Particular solutions in a convex triangle

The vertices are A(0, 0), B(2, 0) and C(0, 1), anticlockwise. Enclose the lowest eigenvalues of the continuum −∇² with hard walls.

Bounds are rounded outwards (lower ones down, upper ones up), and the relative error ε is rounded up.

In polar coordinates about a corner, with θ = 0 on the next side and continuous across the polygon, write [ν] = J_ν(5.27r) sin νθ. If ν is a multiple of 180°/angle, this vanishes on both adjacent sides. The sum u of the terms below solves −∇²u = 5.27²u exactly, and is fitted to be small on the walls. Every fit starts from an accurate finite-element estimate of the level.

corner | angle | terms | r, θ at (0.4, 0.4) | value there
A | 90° | 0.02[2] + 0.01[4] | 0.5657, 45.0° | 0.010
B | 26.57° | 0.03[6.776] | 1.649, 12.5° | 0.010
C | 63.43° | 2.22[2.838] − 1.43[5.675] | 0.7211, 33.7° | 0.979

side | u at its midpoint, corner by corner | proved bound on its size along the side
AB | 0.0005 | 0.018
BC | 3×10⁻⁵ | 0.0023
CA | −0.00022 | 0.0018

On the disc of radius 0.35 about (0.4, 0.4), the angular mean of u is 0.999 J₀(5.27r), whose square integrates to 0.999²π×0.35²(J₀² + J₁²), with J₀ = 0.314 and J₁ = 0.582 at the rim. So ‖u‖ ≥ 0.409. Then ε = (wall maximum)√area/‖u‖ ≤ 0.018√1/0.409 ≤ 0.045, and Moler–Payne puts a level between 5.27²/(1 ± ε), in [26.5, 29.1]. It is λ₁, since finite elements prove λ₂ ≥ 49.3. Longer sums, with the wavenumber refitted, give:

terms | relative error ε | lower | upper | time
8 | 0.037 | 26.7 | 28.9 | 50 ms
16 | 3.0×10⁻⁵ | 27.7582 | 27.7600 | 90 ms
24 | 1.9×10⁻⁷ | 27.759095 | 27.759107 | 0.1 s

With one corner left out and all 24 terms placed at the others, ε is 8.3×10⁻⁵ without C (ν = 2.838), 3.5×10⁻⁸ without B (ν = 6.776) and 5.7×10⁻¹⁰ without A (ν = 2).

Higher levels are enclosed in the same way, and numbered by finite-element bounds on their neighbours.

level | the one before ≤ | the next ≥ | ε, 24 terms | enclosure
2 | 27.8 | 73.4 | 5.8×10⁻⁷ | 49.884753 to 49.884812
3 | 49.9 | 80.0 | 1.8×10⁻⁵ | 74.6710 to 74.6738
4 | 74.7 | 104 | 8.9×10⁻⁶ | 81.3196 to 81.3212